The vorticity at which a superconducting disc nucleates in a non-uniform field

The linearized Ginzburg–Landau operator H = (−i∇ − A)² acts on the continuum disc r < 1, with ∂ψ/∂r = 0 at r = 1. The field is B = −4 + 8r², plus a line of 2/3 flux quanta at the centre, where ψ vanishes, so A_φ = (2/3)/r − 2r + 2r³. Which angular factor e^(imφ) has the lowest level E, and what is E?

Bounds are rounded outwards (lower ones down, upper ones up). Gaps come from the printed numbers.

The enclosed flux is Φ = 2/3 − 2r² + 2r⁴ quanta, and sector m has the potential (m − Φ)²/r². Since 1/6 ≤ Φ ≤ 2/3, any m < 0 or m > 1 has a higher potential everywhere than the nearer of those two, and can't be lowest. Put x = r² and write the radial function as r^|m − 2/3| f(x). For f > 0 obeying the boundary conditions, a sector's lowest level lies within the range of Hf/f (Barta). When its numerator and denominator are expanded in x^j(1 − x)^(n − j), with n the larger degree, Hf/f is a weighted mean of the ratios of their coefficients. Numerical solutions suggest separating the sectors at 1.5.

m = 0: Hf = [−12x f″ − 20f′ − (8 − 20x + 24x² − 12x³)f]/3, with f′(1) = −(1/3)f(1).
  f = 13 − 5x + x², f′ = −5 + 2x,
  Hf/f = (−4 + 236x − 420x² + 296x³ − 84x⁴ + 12x⁵)/(39 − 15x + 3x²).
The ratios are −4/39 ≈ −0.10, 216/180 ≈ 1.20, 484/333 ≈ 1.45, 412/309 ≈ 1.33, 172/144 ≈ 1.19, 36/27 ≈ 1.33, all below 1.5.

m = 1: Hf = [−12x f″ − 16f′ + (4 + 8x − 24x² + 12x³)f]/3, with f′(1) = −(1/6)f(1).
  f = 13 − x + 2x² − 3x³ + x⁴, f′ = −1 + 4x − 9x² + 4x³,
  Hf/f = (68 − 12x + 48x² − 24x³ − 80x⁴ + 104x⁵ − 60x⁶ + 12x⁷)/(39 − 3x + 6x² − 9x³ + 3x⁴).
The ratios are 68/39 ≈ 1.74, 464/270 ≈ 1.72, 1404/807 ≈ 1.74, 2416/1341 ≈ 1.80, 2444/1332 ≈ 1.83, 1448/789 ≈ 1.84, 456/258 ≈ 1.77, 56/36 ≈ 1.56, all above 1.5.

So the ground state has m = 0. Polynomials fitted to flatten Hf/f about the numerical energies, checked exactly, for it and for m = 1, which lies about 0.589 higher:
degree | E ≥ | E ≤ | m = 1 level ≥ | ≤ | E's gap/splitting | seconds
3 | 0.96 | 1.34 | 1.61 | 1.89 | 0.65 | 0.01
4 | 1.137 | 1.181 | 1.7480 | 1.7505 | 0.075 | 0.01
6 | 1.15966 | 1.16049 | 1.74909 | 1.74960 | 0.0014 | 0.02
8 | 1.1600762 | 1.1600858 | 1.74935170 | 1.74935186 | 1.6e-5 | 0.03
11 | 1.1600810118 | 1.1600810206 | 1.7493517767 | 1.7493517804 | 1.5e-8 | 0.05

The candidate sectors' lowest levels are about 1.160 (m = 0) and 1.749 (m = 1).

The lowest sector as B is scaled, with the flux line fixed:
factor | m | lower | upper
0.3 | 1 | 1.0380 | 1.0381
0.55 | 1 | 1.2568 | 1.2569
0.85 | 0 | 1.2407 | 1.2408
1 | 0 | 1.1600 | 1.1601
1.1 | 0 | 1.1142 | 1.1143
So E is lower at factor 0.85 than at 0.55, although the field is stronger.